Do the charges −1, −1.2 and 3/2 bind at masses 1, 1/2 and 1?

In the 3D continuum (ħ = 1), three particles with masses 1, 1/2 and 1 and charges −1, −1.2 and 3/2 have
H = p₁²/2 + p₂² + p₃²/2 + 1.2/r₁₂ − 3/(2r₁₃) − 1.8/r₂₃.
E is the bottom of the spectrum at zero total momentum, with no exchange symmetry imposed.

Final and intermediate bounds are rounded outwards (lower ones down, upper ones up), with their coefficients rounded in the safe direction. Percentages come from the printed numbers.

1. The threshold. The atom 13 has reduced mass 1/2 and energy −9/16 and the atom 23 has reduced mass 1/3 and energy −0.54, so binding means E < −9/16. Far away, particle 2 feels −0.6/r, which guarantees some binding but not how much.

2. One exponential. Any state's mean energy bounds E from above. Put r₁₂ = x + y, r₁₃ = x + z, r₂₃ = y + z, with volume r₁₂r₁₃r₂₃ dx dy dz. For the weight exp(−αx − βy − γz), let Π = αβγ. In units of 1/Π³, the overlap (the integral of 1) is 2(α + β + γ)(αβ + αγ + βγ) − 4Π, and the integral of 1/r₁₂ is 2α²β² + (α + β + γ)Π. By parts, ψ = e^(−F) has ⟨p²⟩ = ⟨∇²F⟩/2. Between two exponentials with exponents a, b and a′, b′ at a particle, its p² gives (a + b)(a′ + b′) − (ab′ + a′b)(1 − cos θ), with θ the angle there, and the integral of 1 − cos θ₁ is 4α²(β + γ). Take ψ = exp(−5r₁₃/2 − 3r₂₃/2).
ψ² has (α, β, γ) = (5, 3, 8), Π = 120 and overlap 2·16·79 − 4·120 = 2048. 1/r₁₂ gives 2·15² + 1920 = 2370, 1/r₁₃ gives 2·40² + 1920 = 5120 and 1/r₂₃ gives 2·24² + 1920 = 3072.
Then p₁² gives (5/2)·5120 = 12800, p₂² gives (3/2)·3072 = 4608 and p₃² gives (5/2)·5120 + (3/2)·3072 = 17408. The kinetic energy is (1/2)·12800 + 4608 + (1/2)·17408 = 19712 and the net attraction is −1.2·2370 + (3/2)·5120 + 1.8·3072 = 10365.6.
Multiplying the exponents by λ gives ⟨H⟩ ≤ 9.625λ² − 5.06132λ. At λ ≈ 0.2629, E ≤ −5.06132²/(4·9.625) ≤ −0.66537. That is 18.3% below −9/16.

3. Two exponentials. Take ψ = φ + 0.9χ, with φ = exp(−6r₁₃ − 2r₂₃) and χ = exp(−3r₁₃ − 5r₂₃).
φ² has (α, β, γ) = (12, 4, 16), Π = 768 and overlap 2·32·304 − 4·768 = 16384. 1/r₁₂ gives 2·48² + 24576 = 29184, 1/r₁₃ gives 2·192² + 24576 = 98304 and 1/r₂₃ gives 2·64² + 24576 = 32768.
Then p₁² gives 6·98304 = 589824, p₂² gives 2·32768 = 65536 and p₃² gives 6·98304 + 2·32768 = 655360. The kinetic energy is (1/2)·589824 + 65536 + (1/2)·655360 = 688128 and the net attraction is −1.2·29184 + (3/2)·98304 + 1.8·32768 = 171417.6.
φχ has (α, β, γ) = (9, 7, 16), Π = 1008 and overlap 2·32·319 − 4·1008 = 16384. 1/r₁₂ gives 2·63² + 32256 = 40194, 1/r₁₃ gives 2·144² + 32256 = 73728 and 1/r₂₃ gives 2·112² + 32256 = 57344. The three 1 − cos θ give 7452, 4900 and 16384.
Then p₁² gives 18·16384 = 294912, p₂² gives 10·16384 = 163840 and p₃² gives 64·16384 − 36·16384 = 458752. The kinetic energy is (1/2)·294912 + 163840 + (1/2)·458752 = 540672 and the net attraction is −1.2·40194 + (3/2)·73728 + 1.8·57344 = 165578.4.
χ² has (α, β, γ) = (6, 10, 16), Π = 960 and overlap 2·32·316 − 4·960 = 16384. 1/r₁₂ gives 2·60² + 30720 = 37920, 1/r₁₃ gives 2·96² + 30720 = 49152 and 1/r₂₃ gives 2·160² + 30720 = 81920.
Then p₁² gives 3·49152 = 147456, p₂² gives 5·81920 = 409600 and p₃² gives 3·49152 + 5·81920 = 557056. The kinetic energy is (1/2)·147456 + 409600 + (1/2)·557056 = 761856 and the net attraction is −1.2·37920 + (3/2)·49152 + 1.8·81920 = 175680.
Relative to φ², the other two have the weights 1.8·(16/21)³ ≈ 0.7961127 and 0.81·(4/5)³ = 0.41472. The sums are about 36222.3 for the norm, 1434520 for the kinetic energy and 376095 for the attraction.
Multiplying the exponents by λ gives ⟨H⟩ ≤ 39.6033λ² − 10.3829λ. At λ ≈ 0.1311, E ≤ −10.3829²/(4·39.6033) ≤ −0.68052.

Result: E ≤ −0.68052. The system is bound by at least 0.68052 − 9/16 = 0.11802, or about 21.0% of the atom's binding energy. A large basis gives −0.69051 (uncertified), so the proof finds about 92% of the binding.
Step 3's state has ⟨1/r₁₂⟩ ≤ 0.279, ⟨1/r₁₃⟩ ≈ 0.642 and ⟨1/r₂₃⟩ ≈ 0.407. So it stays below −9/16 while the coefficient of 1/r₁₂ is under 1.2 + 0.11802/0.279 ≥ 1.62.

Second case. Three particles with masses 1, 1/2 and 1 and charges −1, −3/2 and 3/2 have
H = p₁²/2 + p₂² + p₃²/2 + 3/(2r₁₂) − 3/(2r₁₃) − 9/(4r₂₃).

1. The threshold. The atom 13 has reduced mass 1/2 and energy −9/16 and the atom 23 has reduced mass 1/3 and energy −27/32, so binding means E < −27/32 ≈ −0.8437.

2. One exponential. Take ψ = exp(−r₁₃/2 − 6r₂₃).
ψ² has (α, β, γ) = (1, 12, 13), Π = 156 and overlap 2·26·181 − 4·156 = 8788. 1/r₁₂ gives 2·12² + 4056 = 4344, 1/r₁₃ gives 2·13² + 4056 = 4394 and 1/r₂₃ gives 2·156² + 4056 = 52728.
Then p₁² gives (1/2)·4394 = 2197, p₂² gives 6·52728 = 316368 and p₃² gives (1/2)·4394 + 6·52728 = 318565. The kinetic energy is (1/2)·2197 + 316368 + (1/2)·318565 = 476749 and the net attraction is −(3/2)·4344 + (3/2)·4394 + (9/4)·52728 = 118713.
Multiplying the exponents by λ gives ⟨H⟩ ≤ 54.25λ² − 13.508λ. At λ ≈ 0.1245, E ≤ −13.508²/(4·54.25) ≤ −0.8408. That is 0.35% above −27/32.

3. Two exponentials. Take ψ = φ + 2χ/3, with φ = exp(r₁₂ − 6r₁₃ − 4r₂₃) and χ = exp(−r₁₃ − 6r₂₃).
φ² has (α, β, γ) = (10, 6, 20), Π = 1200 and overlap 2·36·380 − 4·1200 = 22560. 1/r₁₂ gives 2·60² + 43200 = 50400, 1/r₁₃ gives 2·200² + 43200 = 123200 and 1/r₂₃ gives 2·120² + 43200 = 72000.
Then p₁² gives −50400 + 6·123200 = 688800, p₂² gives −50400 + 4·72000 = 237600 and p₃² gives 6·123200 + 4·72000 = 1027200. The kinetic energy is (1/2)·688800 + 237600 + (1/2)·1027200 = 1095600 and the net attraction is −(3/2)·50400 + (3/2)·123200 + (9/4)·72000 = 271200.
φχ has (α, β, γ) = (6, 9, 17), Π = 918 and overlap 2·32·309 − 4·918 = 16104. 1/r₁₂ gives 2·54² + 29376 = 35208, 1/r₁₃ gives 2·102² + 29376 = 50184 and 1/r₂₃ gives 2·153² + 29376 = 76194. The three 1 − cos θ give 3744, 7452 and 17340.
Then p₁² gives 5·16104 + 3744 = 84264, p₂² gives 18·16104 + 6·7452 = 334584 and p₃² gives 70·16104 − 40·17340 = 433680. The kinetic energy is (1/2)·84264 + 334584 + (1/2)·433680 = 593556 and the net attraction is −(3/2)·35208 + (3/2)·50184 + (9/4)·76194 = 387801/2.
χ² has (α, β, γ) = (2, 12, 14), Π = 336 and overlap 2·28·220 − 4·336 = 10976. 1/r₁₂ gives 2·24² + 9408 = 10560, 1/r₁₃ gives 2·28² + 9408 = 10976 and 1/r₂₃ gives 2·168² + 9408 = 65856.
Then p₁² gives 10976, p₂² gives 6·65856 = 395136 and p₃² gives 10976 + 6·65856 = 406112. The kinetic energy is (1/2)·10976 + 395136 + (1/2)·406112 = 603680 and the net attraction is −(3/2)·10560 + (3/2)·10976 + (9/4)·65856 = 148800.
Relative to φ², the other two have the weights (4/3)·(200/153)³ ≈ 2.978204 and (4/9)·(25/7)³ ≈ 20.24619. The sums are about 292743 for the norm, 15085600 for the kinetic energy and 3861310 for the attraction.
Multiplying the exponents by λ gives ⟨H⟩ ≤ 51.532λ² − 13.190λ. At λ ≈ 0.1280, E ≤ −13.190²/(4·51.532) ≤ −0.8440.

Result: E ≤ −0.8440. The system is bound by at least 0.8440 − 27/32 = 0.00025, or about 0.030% of the atom's binding energy, which step 2's state missed. A large basis gives −0.8509 (uncertified), so the proof finds about 3.5% of the binding.
Step 3's state has ⟨1/r₁₂⟩ ≤ 0.162, ⟨1/r₁₃⟩ ≈ 0.216 and ⟨1/r₂₃⟩ ≈ 0.714. So it stays below −27/32 while the coefficient of 1/r₁₂ is under 3/2 + 0.00025/0.162 ≥ 1.5015.